Three-spin clusters in a Heisenberg magnet on a graph of six sites and nine bonds

Site i has spin sᵢ and spin vector Sᵢ (ħ = 1). Enclose the lowest eigenvalue E₀ of
  (a) H = 3S₁·S₂ + S₂·S₃ + S₂·S₄ + S₂·S₅ + 2S₂·S₆ + 3S₃·S₆ + S₄·S₅ + 3S₄·S₆ + 3S₅·S₆, with all spins 1/2
  (b) H = 3S₁·S₂ + S₂·S₃ + S₂·S₄ + S₂·S₅ + 2S₂·S₆ + 3S₃·S₆ + S₄·S₅ + S₄·S₆ + S₅·S₆, with all spins 1/2
  (c) H = S₁·S₂ + S₂·S₃ + S₂·S₄ + 4S₂·S₅ + 3S₂·S₆ + S₃·S₆ + 3S₄·S₅ + 4S₄·S₆ + 4S₅·S₆, with all spins 1/2

Bounds are rounded outwards (lower ones down, upper ones up). Percentages come from the rounded numbers as printed.

(a) Giving each term its own lowest eigenvalue, E₀ ≥ −27/2. On the doublets of three spins ½, the swaps 2Sᵢ·Sⱼ + ½ act as reflections in mirrors 60° apart. So a cluster with couplings u, v, w has the levels −(u + v + w)/4 ± R/2, with R² = u² + v² + w² − uv − uw − vw, and a quartet at (u + v + w)/4. Split H into these parts:
  3S₁·S₂ + S₂·S₄ has R² = 9 + 1 − 3 = 7, minimum −1 − √7/2
  S₂·S₃ + S₂·S₆ + S₃·S₆ has R² = 1 + 1 + 1 − 1 − 1 − 1 = 0, minimum −3/4
  S₂·S₅ + S₂·S₆ + S₅·S₆ has R² = 0, minimum −3/4
  (3/2)S₃·S₆ + (3/2)S₄·S₆ has R² = 9/4 + 9/4 − 9/4 = 9/4, minimum −3/2
  (1/2)S₃·S₆ + (1/2)S₅·S₆ has R² = 1/4 + 1/4 − 1/4 = 1/4, minimum −1/2
  S₄·S₅ + (3/2)S₄·S₆ + (3/2)S₅·S₆ has R² = 1 + 9/4 + 9/4 − 3/2 − 3/2 − 9/4 = 1/4, minimum −5/4
The shared terms add up: 1 + 1 = 2 for S₂·S₆; 1 + 3/2 + 1/2 = 3 for S₃·S₆; 1 + 1/2 + 3/2 = 3 for S₅·S₆; 3/2 + 3/2 = 3 for S₄·S₆. So E₀ ≥ −23/4 − √7/2 ≥ −7.0729.

For an upper bound, take the state with
  S₃ + S₄ + S₅ (spin 3/2) and S₆ coupled to spin 1 up, with scalar product −5/4 and ⟨S₃ᶻ⟩ = ⟨S₄ᶻ⟩ = ⟨S₅ᶻ⟩ = 5/12, ⟨S₆ᶻ⟩ = −1/4
  the singlet S₁·S₂ = −3/4
In a group of sites at its largest spin p, Sᵢ acts as sᵢ/p times the group's spin, and an inner bond gives sᵢsⱼ. The moments follow from a rule: if spins p and q are coupled to total spin S with Sᶻ = S, the first has the mean z component [S(S+1) + p(p+1) − q(q+1)]/(2S + 2). A bond between separate factors of the state gives ⟨Sᵢᶻ⟩⟨Sⱼᶻ⟩. This gives ⟨H⟩ = 3·(−3/4) + 3·(−5/12) + 1/4 + 3·(−5/12) + 3·(−5/12) = −23/4 = −5.75.

Hence −7.0729 ≤ E₀ ≤ −5.75, a gap of 23% of the trial energy's depth below the spectrum's mean (at 0). Numerically (uncertified) E₀ ≈ −5.8686, so the lower bound has 91% of the slack.

(b) Term by term, E₀ ≥ −21/2. Split H into these parts:
  (5/3)S₁·S₂ + (5/6)S₂·S₄ has R² = 25/9 + 25/36 − 25/18 = 25/12, minimum −5/8 − 5√3/12
  (4/3)S₁·S₂ + (2/3)S₂·S₅ has R² = 16/9 + 4/9 − 8/9 = 4/3, minimum −1/2 − √3/3
  S₂·S₃ + (11/6)S₂·S₆ + (8/3)S₃·S₆ has R² = 1 + 121/36 + 64/9 − 11/6 − 8/3 − 44/9 = 25/12, minimum −11/8 − 5√3/12
  (1/6)S₂·S₄ + (1/6)S₂·S₅ + (1/6)S₄·S₅ has R² = 1/36 + 1/36 + 1/36 − 1/36 − 1/36 − 1/36 = 0, minimum −1/8
  (1/6)S₂·S₅ + (1/6)S₂·S₆ + (1/6)S₅·S₆ has R² = 0, minimum −1/8
  (1/3)S₃·S₆ + (1/6)S₄·S₆ has R² = 1/9 + 1/36 − 1/18 = 1/12, minimum −1/8 − √3/12
  (5/6)S₄·S₅ + (5/6)S₄·S₆ + (5/6)S₅·S₆ has R² = 25/36 + 25/36 + 25/36 − 25/36 − 25/36 − 25/36 = 0, minimum −5/8
Here 5/3 + 4/3 = 3 for S₁·S₂; 5/6 + 1/6 = 1 for S₂·S₄; 2/3 + 1/6 + 1/6 = 1 for S₂·S₅; 11/6 + 1/6 = 2 for S₂·S₆; 8/3 + 1/3 = 3 for S₃·S₆; 1/6 + 5/6 = 1 for S₄·S₅, S₅·S₆, S₄·S₆. So E₀ ≥ −7/2 − 5√3/4 ≥ −5.6651.

For an upper bound, take 5a + b, where a = (1,2)(3,6)(4,5), b = (1,3)(2,6)(4,5) are products of singlets (↑↓ − ↓↑)/√2. Between two of them, Sᵢ·Sⱼ is −3/4 or 3/4 times the overlap if their bonds link i to j in an odd or even number of steps, and otherwise 0. So
  ⟨a|H|a⟩ = (3/4)(−3 − 3 − 1) = −21/4
  ⟨a|b⟩ = 1/2, ⟨a|H|b⟩ = (3/8)(−3 + 1 − 2 − 3 − 1) = −3
  ⟨b|H|b⟩ = (3/4)(−2 − 1) = −9/4
and ⟨H⟩ = [25·(−21/4) + 10·(−3) − 9/4]/[25 + 10·(1/2) + 1] = −327/62 ≤ −5.2741.

Hence −5.6651 ≤ E₀ ≤ −5.2741, a gap of 7.4% of the trial energy's depth below the spectrum's mean (at 0). Numerically E₀ ≈ −5.2913, so the lower bound has 96% of the slack.

(c) Term by term, E₀ ≥ −33/2. Split H into these parts:
  S₁·S₂ + 2S₂·S₅ has R² = 1 + 4 − 2 = 3, minimum −3/4 − √3/2
  (1/6)S₂·S₃ + (1/3)S₂·S₅ has R² = 1/36 + 1/9 − 1/18 = 1/12, minimum −1/8 − √3/12
  (5/6)S₂·S₃ + (5/6)S₂·S₆ + (5/6)S₃·S₆ has R² = 0, minimum −5/8
  (1/3)S₂·S₄ + (1/3)S₂·S₅ + (1/3)S₄·S₅ has R² = 1/9 + 1/9 + 1/9 − 1/9 − 1/9 − 1/9 = 0, minimum −1/4
  (2/3)S₂·S₄ + (5/6)S₂·S₆ + S₄·S₆ has R² = 4/9 + 25/36 + 1 − 5/9 − 2/3 − 5/6 = 1/12, minimum −5/8 − √3/12
  (4/3)S₂·S₅ + (4/3)S₂·S₆ + (4/3)S₅·S₆ has R² = 16/9 + 16/9 + 16/9 − 16/9 − 16/9 − 16/9 = 0, minimum −1
  (1/6)S₃·S₆ + (1/3)S₄·S₆ has R² = 1/12, minimum −1/8 − √3/12
  (8/3)S₄·S₅ + (8/3)S₄·S₆ + (8/3)S₅·S₆ has R² = 64/9 + 64/9 + 64/9 − 64/9 − 64/9 − 64/9 = 0, minimum −2
Here 2 + 1/3 + 1/3 + 4/3 = 4 for S₂·S₅; 1/6 + 5/6 = 1 for S₂·S₃; 5/6 + 5/6 + 4/3 = 3 for S₂·S₆; 5/6 + 1/6 = 1 for S₃·S₆; 1/3 + 2/3 = 1 for S₂·S₄; 1/3 + 8/3 = 3 for S₄·S₅; 1 + 1/3 + 8/3 = 4 for S₄·S₆; 4/3 + 8/3 = 4 for S₅·S₆. So E₀ ≥ −11/2 − 3√3/4 ≥ −6.7991.

For an upper bound, take 4a + b, where a = (1,3)(2,5)(4,6), b = (1,3)(2,6)(4,5). So
  ⟨a|H|a⟩ = (3/4)(−4 − 4) = −6
  ⟨a|b⟩ = 1/2, ⟨a|H|b⟩ = (3/8)(1 − 4 − 3 − 3 − 4 + 4) = −27/8
  ⟨b|H|b⟩ = (3/4)(−3 − 3) = −9/2
and ⟨H⟩ = [16·(−6) + 8·(−27/8) − 9/2]/[16 + 8·(1/2) + 1] = −85/14 ≤ −6.0714.

Hence −6.7991 ≤ E₀ ≤ −6.0714, a gap of 12% of the trial energy's depth below the spectrum's mean (at 0). Numerically E₀ ≈ −6.2367, so the lower bound has 77% of the slack.